A wire network of seven cells at flux 1/5 per square

· 1 · ·
2 1 3 4
5 6 · ·
7 · · ·

Equal digits mark the unit squares of one cell, and thin wires follow the cells' outlines. With f = 1/5 flux quanta per square, bound the lowest eigenvalue λ of (−i d/ds − a)², where a is the vector potential along a wire and junctions are Kirchhoff. In a superconductor, λ sets the Little–Parks shift of Tc.

Bounds are rounded outwards (lower ones down, upper ones up). Percentages come from the printed bounds.

From the picture's lower left corner, the junctions are at A(1, 3), B(2, 3), C(3, 3), D(0, 2), E(1, 2), F(2, 2), G(3, 2), H(0, 1), I(1, 1). A ring of length P whose flux is δ from an integer costs at least (2πδ/P)². Share out each wire's kinetic energy among rings:

cells enclosed | wires | P | flux | level | share | share×level ≥
4 | CG CG′ | 4 | 1/5 | π²/100 | 2/3 | 0.0657
7 | HI HI′ | 4 | 1/5 | π²/100 | 1/3 | 0.0328
1, 2 | AB AD BF DE EF | 8 | 3/5 | π²/100 | 1/3 | 0.0328
1, 3 | AB AE BC CG EF FG | 8 | 3/5 | π²/100 | 1/3 | 0.0328
1, 6 | AB AE BF EI FI | 8 | 3/5 | π²/100 | 1/3 | 0.0328
2, 5 | AD AE DH EI HI | 6 | 2/5 | 4π²/225 | 1/3 | 0.0584
3, 4 | BC BF CG′ FG | 6 | 2/5 | 4π²/225 | 1/3 | 0.0584
5, 6 | DE DH EF FI HI | 6 | 2/5 | 4π²/225 | 1/3 | 0.0584
5, 7 | DE DH EI HI′ | 6 | 2/5 | 4π²/225 | 1/3 | 0.0584

No wire's shares may exceed 1 in all, and each wire collects share×level from every ring through it. The phase θ is for later.

wire | cells beside it | ℓ | θ = 2πf∫x dy | share used | cost per probability
AB | 1 | 3 | −2π/5 | 1 | 0.0328 + 0.0328 + 0.0328 = 0.0984
AD | 2 | 2 | 0 | 2/3 | 0.0328 + 0.0584 = 0.0912
AE | 1, 2 | 1 | −2π/5 | 1 | 0.0328 + 0.0328 + 0.0584 = 0.1240
BC | 3 | 1 | 0 | 2/3 | 0.0328 + 0.0584 = 0.0912
BF | 1, 3 | 1 | −4π/5 | 1 | 0.0328 + 0.0328 + 0.0584 = 0.1240
CG | 3, 4 | 1 | −6π/5 | 1 | 0.0657 + 0.0328 = 0.0985
CG′ | 4 | 3 | −8π/5 | 1 | 0.0657 + 0.0584 = 0.1241
DE | 2, 5 | 1 | 0 | 1 | 0.0328 + 0.0584 + 0.0584 = 0.1496
DH | 5 | 1 | 0 | 1 | 0.0584 + 0.0584 + 0.0584 = 0.1752
EF | 1, 6 | 1 | 0 | 1 | 0.0328 + 0.0328 + 0.0584 = 0.1240
EI | 5, 6 | 1 | −2π/5 | 1 | 0.0328 + 0.0584 + 0.0584 = 0.1496
FG | 3 | 1 | 0 | 2/3 | 0.0328 + 0.0584 = 0.0912
FI | 6 | 2 | −4π/5 | 2/3 | 0.0328 + 0.0584 = 0.0912
HI | 5, 7 | 1 | 0 | 1 | 0.0328 + 0.0584 + 0.0584 = 0.1496
HI′ | 7 | 3 | 2π/5 | 2/3 | 0.0328 + 0.0584 = 0.0912

The cheapest wire bounds the whole, so λ ≥ 0.0912, set by AD, BC, FG, FI and HI′. From above, London's trial state has constant modulus. If its phase winds (1, 0, 0, 0, 0, 0, 0) times around the cells, its loop currents 2πj obey Kirchhoff's equations, with lengths as resistances and winding − flux as the source:

6j₁ − j₂ − j₃ − j₆ = 1 − 2/5
−j₁ + 4j₂ − j₅ = −1/5
−j₁ + 4j₃ − j₄ = −1/5
−j₃ + 4j₄ = −1/5
−j₂ + 4j₅ − j₆ − j₇ = −1/5
−j₁ − j₅ + 4j₆ = −1/5
−j₅ + 4j₇ = −1/5

Thus j ≈ (0.0736, −0.0557, −0.0470, −0.0618, −0.0964, −0.0557, −0.0741), and Σj×(right side) ≈ 0.1223. Times 4π², over the total length 23, this gives λ ≤ 0.2100. The windings (0, 0, 0, 0, 0, 0, 0) give the next-lowest value, 0.2902.

Solving on each wire gives an exact count. The levels below k² number Σ⌊kℓ/π⌋ plus the negative pivots of the Hermitian matrix with diagonal Σ cot kℓ and off-diagonals −Σexp(iθ)/sin kℓ.

Here every kℓ is below π, so only the pivots count.

k | pivots, A to I | count
0.4394 | 3.21, 4.18, 3.19, 4.50, 4.78, 4.72, 0.645, 2.73, 0.0018 | 0
0.4395 | 3.21, 4.18, 3.19, 4.50, 4.78, 4.72, 0.643, 2.73, −0.0039 | 1

The count gives 0.193072 ≤ λ ≤ 0.193161. The rings reach 47% of that upper bound, and London's exceeds it by 8.7%.

The three methods at this and other fields:

flux f | rings' bound, best shares | λ | London's bound | windings
1/12 | 0.0294 | 0.0494 to 0.0495 | 0.0504 | (0, 0, 0, 0, 0, 0, 0)
1/6 | 0.0973 | 0.162 to 0.163 | 0.191 | (1, 0, 0, 0, 0, 0, 0)
1/5 | 0.0947 | 0.193072 to 0.193161 | 0.210 | (1, 0, 0, 0, 0, 0, 0)
1/4 | 0.138 | 0.240 to 0.241 | 0.270 | (1, 0, 0, 0, 0, 0, 0)
1/3 | 0.0937 | 0.279 to 0.280 | 0.367 | (1, 0, 0, 0, 1, 0, 0)
5/12 | 0.0651 | 0.296 to 0.297 | 0.444 | (1, 0, 0, 1, 1, 0, 0)
1/2 | 0.154 | 0.309 to 0.310 | 0.508 | (1, 0, 1, 0, 1, 0, 0)